Two atoms in a one-dimensional trap with a point barrier

Atoms A and B of masses 6 and 1 move on a continuous line, each in a harmonic trap with ħ = ω = 1, at whose centre sits a fixed point barrier C. Pairs repel by gδ(x − x′), with g(AB) = 1, g(AC) = 5 and g(BC) = 1. E is the third level of even parity.

Bounds are rounded outwards (lower ones down, upper ones up). Gaps come from the printed numbers.

In mass-scaled coordinates this is a plane oscillator, where a pair of reduced mass μ makes a δ line of strength γ = g√μ: 1√(6/7) = 0.92582 for AB, 5√6 = 12.247 for AC and 1√1 = 1.0000 for BC. Each ordering fills a wedge of angle φ, with cos²φ = (6/7) × 6/6² = 1/7 (67.792°) for BAC, cos²φ = (6/7) × 1/1² = 6/7 (22.208°) for ABC and φ = 90° for ACB. Free levels are 1, 3, 3, 3, 5, 5, 5, 5, …, and hard cores on all three pairs give 3 + 180°/90.000° in ACB, so 3 ≤ E ≤ 5.

In the free states with (2, 0), (1, 1) and (0, 2) quanta along and across AB, √π V = 0.92582 × [[1, 0, 0], [0, 0, 0], [0, 0, 1/2]] + 12.247 × [[19/49, −0.1414, 9/49], [−0.1414, 18/49, 0.3888], [9/49, 0.3888, 73/98]] + 1.0000 × [[73/98, −0.3888, 9/49], [−0.3888, 18/49, 0.1414], [9/49, 0.1414, 19/49]] ≈ [[6.420, −2.121, 2.433], [−2.121, 4.866, 4.903], [2.433, 4.903, 9.973]], with eigenvalues 0.321, 7.826 and 13.112, so first order estimates 3 + 7.826/√π = 7.415, beyond even the hard-core value.

Weinstein weakens each line by letting it act on only n Hermite modes. With G their free resolvent, each negative eigenvalue of 1/γ + G(ε) is a level lifted above ε. Take ε = 3.37 and the mode exp(−x²/2), which leaves 2.87 for the motion across. On one line G = Γ(−1.185)/2Γ(−0.685) = −0.6309. Between lines √π G = Σⱼ C(2j, j) 4⁻ʲ cos²ʲφ/(2j + 1 − ε):
AB and AC: −1/2.37 − (1/14)/0.37 + (3/392)/1.63 + (5/5488)/3.63 + 0.000114/5.63 + …, so the whole series gives G = −0.3442
AB and BC: −1/2.37 − (3/7)/0.37 + (27/98)/1.63 + (135/686)/3.63 + (405/2744)/5.63 + …, so G = −0.7246
AC and BC: −1/2.37, so G = −0.2381.
On AB, AC and BC, 1/γ + G = [[1.0801 − 0.6309, −0.3442, −0.7246], [−0.3442, 0.0816 − 0.6309, −0.2381], [−0.7246, −0.2381, 1.0000 − 0.6309]], with eigenvalues −0.861, −0.0096 and 1.14. Of four free levels under 3.37, two can stay, so E ≥ 3.37. At 3.42, [[0.550, −0.326, −0.638], [−0.326, −0.448, −0.233], [−0.638, −0.233, 0.470]] lifts one of four, too few.

Rayleigh–Ritz with polynomials in each wedge's polar coordinates gives upper bounds. Gaps are relative to the shift from 3, about 1.28.
n | trial functions | lower | upper | gap | time
1 | hard cores | 3.37 | 5.00 | 127% | 0.12 s
2 | 19 | 4.17 | 4.50 | 26% | 0.16 s
4 | 61 | 4.2808 | 4.2840 | 0.25% | 0.23 s
8 | 127 | 4.28305 | 4.28366 | 0.048% | 0.42 s
16 | 271 | 4.28348 | 4.28366 | 0.014% | 1.2 s
32 | 433 | 4.283602 | 4.283656 | 0.0042% | 4.1 s
So 4.283602 ≤ E ≤ 4.283656. Eight modes give 4.164 without AB (whose trial ⟨V⟩ is 0.088), 3.462 without AC (whose trial ⟨V⟩ is 0.076) and 3.953 without BC (whose trial ⟨V⟩ is 0.256).

The same methods enclose the other low levels of this symmetry.
level | free | bounds (lower at n = 8) | all cores hard
lowest | 1 | [2.5275, 2.5289] | 1 + 180°/90.000° ≈ 3.000 in ACB
second | 3 | [3.179435, 3.179516] | 1 + 180°/67.792° ≈ 3.655 in BAC
fourth | 3 | [4.4679, 4.4711] | 1 + 360°/90.000° ≈ 5.000 in ACB
fifth | 5 | [5.14274, 5.14289] | 3 + 180°/67.792° ≈ 5.655 in BAC
sixth | 5 | [5.308238, 5.308307] | 1 + 360°/67.792° ≈ 6.310 in BAC

Scaling all couplings:
g(AB), g(AC), g(BC) | lower at n = 16 | upper
0.1, 0.5, 0.1 | 3.392298 | 3.392325
0.5, 2.5, 0.5 | 4.018770 | 4.018812
2, 10, 2 | 4.57901 | 4.57927
10, 50, 10 | 4.91504 | 4.91524